CO₂²¹⁺ as an isosceles triangle with an apex of 75°: a lower bound from the local energy, built term by term

An electron moves around these fixed nuclei, with positions (x, y, z) in bohr:
  1: charge 6 at (−0.157, 0, 0)
  2: charge 8 at (0.033, 0.146, 0)
  3: charge 8 at (0.033, −0.146, 0)
E is the ground-state energy. In atomic units, without the constant repulsion between the nuclei, H = −∇²/2 + V, where V is the sum over the nuclei of −(charge)/(distance from the nucleus). Write Δ for ∇².
A variational calculation with many Gaussians gives E ≈ −95.70 (computed). The task is to prove a lower bound without a basis set.

Terms that are alike share a coefficient, and are written as sums:
  Σ is over all the nuclei
  Σ_A is over nucleus 1
  Σ_B is over nuclei 2 and 3
  Σ_K is over the pairs (1, 2) and (1, 3), 0.24 apart
  Σ_L is over the pair (2, 3), 0.29 apart
  Σ_T is over the triple (1, 2, 3)
Inside a sum, a, b and d are the electron's distances from the first, second and third nucleus. So |∇a| = 1 and Δa = 2/a, and c = ∇a·∇b is the cosine of the angle between the directions to the two nuclei. Also r² = x² + y² + z².

The local energy of φ = exp(−S) is
  W = Hφ/φ = V + ΔS/2 − |∇S|²/2.
For any state ψ, integration by parts gives ⟨ψ|H − W|ψ⟩ = ∫|∇ψ − ψ∇φ/φ|²/2 ≥ 0, so E ≥ inf W (Barta's inequality). Here S must be finite inside the region. It may have cusps, but no kink across a surface, which would add a delta function to W. W is concave in the coefficients of S, so optimizing them is a convex problem with one constraint for each configuration, and only a few constraints are active. Adding a multiple of f to S changes W at the rate Δf/2 − ∇S·∇f. It can raise the best bound by at most its coefficient times the sum of these rates, weighted by the active constraints' Lagrange multipliers. Limits are for ε → 0⁺. Where W diverges, the constraint is that its leading coefficient is not negative, and the rates are those of that coefficient. The rates use the printed coefficients. Multipliers and optimized values are only computed. The multipliers add up to 1, apart from those where W diverges, and negligible ones are left out. “Proved” means that W ≥ the bound was verified for all configurations by interval arithmetic on boxes, with 1/r as a coordinate far away, and with each pole bounded through its coefficient. Proved bounds are rounded down, and the gaps and their percentages come from the bounds and E as printed.

Start with S = α Σ_A(a) + β Σ_B(a), a product of orbitals on all the nuclei. W's poles at the nuclei must not be negative, so α ≥ 6 and β ≥ 8. But far away all the ∇a are parallel, so |∇S|² tends to at least 484, and the best bound is only −242. S needs each cusp only near its own nucleus.

Each new term comes from a scan of simple ones, with additive constants sized from the variational calculation. Every candidate in turn is added, with all the coefficients roughly optimized, and one is picked by how close its bound comes to the computed E, with a penalty for a long formula. The other candidates shown are sampled afterwards, favouring those that gain, but leaving out any that beat it or nearly tie. Pairs of the candidates shown are tried too, though some may be skipped. A pair is kept only if it looks clearly better than those tried that include the term picked and have no tiny coefficient. The search also tries dropping a term that it added earlier, or changing any additive constant in it. These tries are reported only when they are adopted.

Round 1. About 180 candidates are tried for a term γf, including these:
  f = x²/(0.05 + r²)², Δf = 2/(0.05 + r²)² − 28x²/(0.05 + r²)³ + 24r²x²/(0.05 + r²)⁴.
  f = ln(0.7 Σ_A(exp(−6a)) + Σ_B(exp(−6a))).
  f = ln(Σ(exp(−10a))), for which, with m for the sum, ∇m = Σ((−10 exp(−10a))∇a), Δm = Σ((100 − 20/a) exp(−10a)) and Δf = Δm/m − |∇m|²/m².
  f = 1/Σ(a), for which, with m for the sum, ∇m = Σ((1)∇a), Δm = Σ(2/a) and Δf = 2|∇m|²/m³ − Δm/m².
  f = ln(0.7 Σ_A(exp(−15a)) + Σ_B(exp(−15a))).
  f = ln(0.5 Σ_A(exp(−15a)) + Σ_B(exp(−15a))).
  f = Σ_K(1/(0.05 + ab)), Δf = Σ_K(−2a/(b(0.05 + ab)²) − 2b/(a(0.05 + ab)²) − 2c/(0.05 + ab)² + 2a²/(0.05 + ab)³ + 2b²/(0.05 + ab)³ + 4abc/(0.05 + ab)³).
With all the coefficients optimized again:
  f | best γ | bound
  x²/(0.05 + r²)² | no gain (meaning under about 1% of what is left to gain)
  ln(0.7 Σ_A(exp(−6a)) + Σ_B(exp(−6a))) | −1.7 | −98.7
  ln(Σ(exp(−10a))) | −0.71 | −101.6
  1/Σ(a) | −0.11 | −218.1
  ln(0.7 Σ_A(exp(−15a)) + Σ_B(exp(−15a))) | −0.39 | −106.7
  ln(0.5 Σ_A(exp(−15a)) + Σ_B(exp(−15a))) | −0.38 | −106.6
  Σ_K(1/(0.05 + ab)) | −0.11 | −130.2
Keep ln(0.7 Σ_A(exp(−6a)) + Σ_B(exp(−6a))), so that S = α Σ_A(a) + β Σ_B(a) + γ ln(0.7 Σ_A(exp(−6a)) + Σ_B(exp(−6a))).
With γ = −1.67, β = 0.8 and α = 0.47, E ≥ −98.9 is proved, which leaves a gap of 3.2 to the computed E.
At the optimum, the active constraints are:
  (1) (−0.063, 0, 0.112), 0.15 from nucleus 1: multiplier 0.76
  (2) (0.04, 0.2, 0), 0.054 from nucleus 2: multiplier 0.24

Round 2. About 170 candidates are tried for a term δf, including these:
  f = Σ_L(ln(0.05 + (a − b)²)), Δf = Σ_L(4(a − b)/(a(0.05 + (a − b)²)) − 4(a − b)/(b(0.05 + (a − b)²)) + 4(1 − c)/(0.05 + (a − b)²) + 8(a − b)²(c − 1)/(0.05 + (a − b)²)²).
  f = Σ_T(ln(a² + b² + d²)).
  f = y²/√(1/200 + r²), Δf = −7y²/((1/200 + r²)√(1/200 + r²)) + 3r²y²/((1/200 + r²)²√(1/200 + r²)) + 2/√(1/200 + r²).
  f = Σ_T(1/(a + b + d)).
  f = Σ_L(ln(a + b)), Δf = Σ_L(2/(a(a + b)) + 2/(b(a + b)) − 2(1 + c)/(a + b)²).
With all the coefficients optimized again:
  f | rates at (1), (2) | weighted sum | best δ | bound
  Σ_L(ln(0.05 + (a − b)²)) | 40, −66 | 15 | 0.028 | −98.5
  Σ_T(ln(a² + b² + d²)) | 14, −49 | −1.1 | no gain
  y²/√(1/200 + r²) | 6.8, −16 | 1.3 | 0.088 | −98.7
  Σ_T(1/(a + b + d)) | 12, 43 | 19 | 0.036 | −98.2
  Σ_L(ln(a + b)) | −4.9, −17 | −7.8 | −0.15 | −97.7
Keep Σ_L(ln(a + b)), so that S = α Σ_A(a) + β Σ_B(a) + γ ln(0.7 Σ_A(exp(−6a)) + Σ_B(exp(−6a))) + δ Σ_L(ln(a + b)).
With δ = −0.15, γ = −1.67, β = 1.08 and α = 0.6, E ≥ −97.8 is proved, which leaves a gap of 2.1.
At the optimum, the active constraints are:
  (1) (−0.06, 0, 0.12), 0.15 from nucleus 1: multiplier 0.39
  (2) (0, 0, 0), 0.15 from nuclei 2 and 3: multiplier 0.23
  (3) (−0.26, 0, 0), 0.10 from nucleus 1: multiplier 0.2
  (4) (0.052, 0.193, 0), 0.051 from nucleus 2: multiplier 0.18

Round 3. About 170 candidates are tried for a term ηf, including these:
  f = Σ_T(ln(a² + b² + d²)).
  f = Σ_L(ln(0.05 + (a − b)²)).
  f = Σ_A(√(0.02 + a²)), Δf = Σ_A(3/√(0.02 + a²) − a²/((0.02 + a²)√(0.02 + a²))).
  f = 1/(0.02 + r²), Δf = 8r²/(0.02 + r²)³ − 6/(0.02 + r²)².
  f = Σ_K((a − b)²), Δf = Σ_K(12 − 4a/b − 4b/a − 4c).
  f = Σ_B(ln(0.05 + a)), Δf = Σ_B(2/(a(0.05 + a)) − 1/(0.05 + a)²).
With all the coefficients optimized again:
  f | rates at (1), (2), (3), (4) | weighted sum | best η | bound
  Σ_T(ln(a² + b² + d²)) | 7.3, 120, −50, −49 | 12 | 0.010 | −97.64
  Σ_L(ln(0.05 + (a − b)²)) | 38, 76, 16, −70 | 23 | 0.031 | −97.14
  Σ_A(√(0.02 + a²)) | 2.0, 4.9, 0.70, −6.1 | 0.95 | 0.58 | −97.33
  1/(0.02 + r²) | 610, −7500, 800, 1200 | −1100 | −0.00011 | −97.64
  Σ_K((a − b)²) | 3.0, 4.8, −4.5, −6.4 | 0.22 | no gain
  Σ_B(ln(0.05 + a)) | −16, 44, −46, 6.1 | −4.2 | no gain
Keep Σ_L(ln(0.05 + (a − b)²)), so that S = α Σ_A(a) + β Σ_B(a) + γ ln(0.7 Σ_A(exp(−6a)) + Σ_B(exp(−6a))) + δ Σ_L(ln(a + b)) + η Σ_L(ln(0.05 + (a − b)²)).
With η = 0.03, δ = −0.18, γ = −1.72, β = 1.06 and α = 0.42, E ≥ −97.17 is proved, which leaves a gap of 1.5.
At the optimum, the active constraints are:
  (1) (0.01, 0.22, 0), 0.077 from nucleus 2: multiplier 0.35
  (2) (0, 0.04, 0), 0.11 from nucleus 2: multiplier 0.31
  (3) (−0.095, 0.084, 0.127), 0.16 from nucleus 1: multiplier 0.27
  (4) (−0.25, 0.06, 0), 0.11 from nucleus 1: multiplier 0.07

Round 4. About 150 candidates are tried for a term ζf, including these:
  f = x/√(0.05 + r²), Δf = 3r²x/((0.05 + r²)²√(0.05 + r²)) − 5x/((0.05 + r²)√(0.05 + r²)).
  f = Σ_L(ln(0.005 + (a − b)²)), Δf = Σ_L(4(a − b)/(a(0.005 + (a − b)²)) − 4(a − b)/(b(0.005 + (a − b)²)) + 4(1 − c)/(0.005 + (a − b)²) + 8(a − b)²(c − 1)/(0.005 + (a − b)²)²).
  f = x/(0.05 + r²), Δf = 8r²x/(0.05 + r²)³ − 10x/(0.05 + r²)².
  f = Σ_K(a/(0.05 + b)), Δf = Σ_K(2/(a(0.05 + b)) − 2a/(b(0.05 + b)²) − 2c/(0.05 + b)² + 2a/(0.05 + b)³).
  f = x²/√(0.02 + r²), Δf = −7x²/((0.02 + r²)√(0.02 + r²)) + 3r²x²/((0.02 + r²)²√(0.02 + r²)) + 2/√(0.02 + r²).
  f = x²/√(1/200 + r²), Δf = −7x²/((1/200 + r²)√(1/200 + r²)) + 3r²x²/((1/200 + r²)²√(1/200 + r²)) + 2/√(1/200 + r²).
With all the coefficients optimized again:
  f | rates at (1), (2), (3), (4) | weighted sum | best ζ | bound
  x/√(0.05 + r²) | 4.3, −2.8, 13, 23 | 5.8 | 0.12 | −96.65
  Σ_L(ln(0.005 + (a − b)²)) | −68, −66, −64, −7.3 | −62 | no gain
  x/(0.05 + r²) | 15, −13, 44, 35 | 16 | 0.016 | −96.97
  Σ_K(a/(0.05 + b)) | 34, 59, 16, −7.5 | 34 | no gain
  x²/√(0.02 + r²) | 3.9, 6.8, 0.93, −13 | 2.8 | 0.049 | −97.08
  x²/√(1/200 + r²) | 4.4, 12, 1.2, −14 | 4.6 | 0.047 | −97.05
Keep x/√(0.05 + r²), so that S = α Σ_A(a) + β Σ_B(a) + γ ln(0.7 Σ_A(exp(−6a)) + Σ_B(exp(−6a))) + δ Σ_L(ln(a + b)) + η Σ_L(ln(0.05 + (a − b)²)) + ζx/√(0.05 + r²).
With ζ = 0.12, η = 0.045, δ = −0.19, γ = −1.74, β = 1.263 and α = −0.07, E ≥ −96.69 is proved, which leaves a gap of 0.99.
At the optimum, the active constraints are:
  (1) (−0.065, 0.105, 0.11), 0.15 from nucleus 2: multiplier 0.4
  (2) (0.021, 0.058, 0), 0.089 from nucleus 2: multiplier 0.25
  (3) (0.1, 0.2, 0), 0.086 from nucleus 2: multiplier 0.24
  (4) (−0.216, 0, 0), 0.059 from nucleus 1: multiplier 0.11

Round 5. About 140 candidates are tried for a term κf, including these:
  f = Σ_L(ln(0.05 + ab)), Δf = Σ_L(2a/(b(0.05 + ab)) + 2b/(a(0.05 + ab)) + 2c/(0.05 + ab) − a²/(0.05 + ab)² − b²/(0.05 + ab)² − 2abc/(0.05 + ab)²).
  f = Σ_T(ln(a² + b² + d²)).
  f = Σ_T(ln(a + b + d)).
  f = ln(Σ(1/(0.3 + a)⁴)), for which, with m for the sum, ∇m = Σ((−4/(0.3 + a)⁵)∇a), Δm = Σ(20/(0.3 + a)⁶ − 8/(a(0.3 + a)⁵)) and Δf = Δm/m − |∇m|²/m².
  f = Σ_B(a²/(0.5 + a)), Δf = Σ_B(6/(0.5 + a) − 6a/(0.5 + a)² + 2a²/(0.5 + a)³).
With all the coefficients optimized again:
  f | rates at (1), (2), (3), (4) | weighted sum | best κ | bound
  Σ_L(ln(0.05 + ab)) | −8.4, 22, −12, −30 | −4.0 | −0.12 | −96.24
  Σ_T(ln(a² + b² + d²)) | −10.5, 93.1, −49.5, −41.8 | 2.6 | no gain
  Σ_T(ln(a + b + d)) | −8.9, 42, −27, −20 | −1.7 | −0.0099 | −96.64
  ln(Σ(1/(0.3 + a)⁴)) | 27, −28, 25, −24 | 7.2 | 0.036 | −96.48
  Σ_B(a²/(0.5 + a)) | −0.22, 8.0, −2.9, −6.4 | 0.51 | 1.3 | −96.20
Keep Σ_B(a²/(0.5 + a)), so that S = α Σ_A(a) + β Σ_B(a) + γ ln(0.7 Σ_A(exp(−6a)) + Σ_B(exp(−6a))) + δ Σ_L(ln(a + b)) + η Σ_L(ln(0.05 + (a − b)²)) + ζx/√(0.05 + r²) + κ Σ_B(a²/(0.5 + a)).
With κ = 1.3, ζ = 0.18, η = 0.04, δ = −0.07, γ = −1.814, β = 0.291 and α = −0.407, E ≥ −96.21 is proved, which leaves a gap of 0.51.
At the optimum, the active constraints are:
  (1) (−0.057, 0.038, 0), 0.11 from nucleus 1: multiplier 0.32
  (2) (0.11, 0.15, 0), 0.077 from nucleus 2: multiplier 0.31
  (3) (−0.24, 0.13, 0), 0.15 from nucleus 1: multiplier 0.3
  (4) (−0.07, 0.09, 0.1), 0.15 from nucleus 2: multiplier 0.07
  (5) (0.033 + ε, 0.146, 0), on nucleus 2: εW → β − 4.48γ + 3.42δ − 4.32η − 8 (to three digits), multiplier 0.6

Round 6. About 130 candidates are tried for a term νf, including these:
  f = Σ_K(ln(a + b)), Δf = Σ_K(2/(a(a + b)) + 2/(b(a + b)) − 2(1 + c)/(a + b)²).
  f = z²/(0.05 + r²)², Δf = 2/(0.05 + r²)² − 28z²/(0.05 + r²)³ + 24r²z²/(0.05 + r²)⁴.
  f = Σ_L(1/(0.005 + ab)), Δf = Σ_L(−2a/(b(0.005 + ab)²) − 2b/(a(0.005 + ab)²) − 2c/(0.005 + ab)² + 2a²/(0.005 + ab)³ + 2b²/(0.005 + ab)³ + 4abc/(0.005 + ab)³).
  f = ln(30 Σ_A(exp(−15a)) + Σ_B(exp(−15a))).
  f = z²/(0.02 + r²)², Δf = 2/(0.02 + r²)² − 28z²/(0.02 + r²)³ + 24r²z²/(0.02 + r²)⁴.
With all the coefficients optimized again:
  f | rates at (1), (2), (3), (4), (5) | weighted sum | best ν | bound
  Σ_K(ln(a + b)) | 101, −45.2, −56.6, −6.63, 4.17 | 3.4 | 0.0035 | −96.20
  z²/(0.05 + r²)² | 330, 140, 65, −220, 0 | 150 | 0.00038 | −96.16
  Σ_L(1/(0.005 + ab)) | −400, 3700, 550, 990, −12000 | −5900 | no gain
  ln(30 Σ_A(exp(−15a)) + Σ_B(exp(−15a))) | −140, 39, 55, −20, −8.2 | −23 | −0.0079 | −96.08
  z²/(0.02 + r²)² | 1600, 340, 110, −590, 0 | 610 | 0.000056 | −96.19
Keep ln(30 Σ_A(exp(−15a)) + Σ_B(exp(−15a))), so that S = α Σ_A(a) + β Σ_B(a) + γ ln(0.7 Σ_A(exp(−6a)) + Σ_B(exp(−6a))) + δ Σ_L(ln(a + b)) + η Σ_L(ln(0.05 + (a − b)²)) + ζx/√(0.05 + r²) + κ Σ_B(a²/(0.5 + a)) + ν ln(30 Σ_A(exp(−15a)) + Σ_B(exp(−15a))).
With ν = −0.008, κ = 1.3, ζ = 0.18, η = 0.037, δ = −0.073, γ = −1.79, β = 0.33 and α = −0.466, E ≥ −96.09 is proved, which leaves a gap of 0.39.

In all, S = −0.466 Σ_A(a) + 0.33 Σ_B(a) − 1.79 ln(0.7 Σ_A(exp(−6a)) + Σ_B(exp(−6a))) − 0.073 Σ_L(ln(a + b)) + 0.037 Σ_L(ln(0.05 + (a − b)²)) + 0.18x/√(0.05 + r²) + 1.3 Σ_B(a²/(0.5 + a)) − 0.008 ln(30 Σ_A(exp(−15a)) + Σ_B(exp(−15a)))
gives E ≥ −96.09. The gap is 0.41% of the binding energy, −E.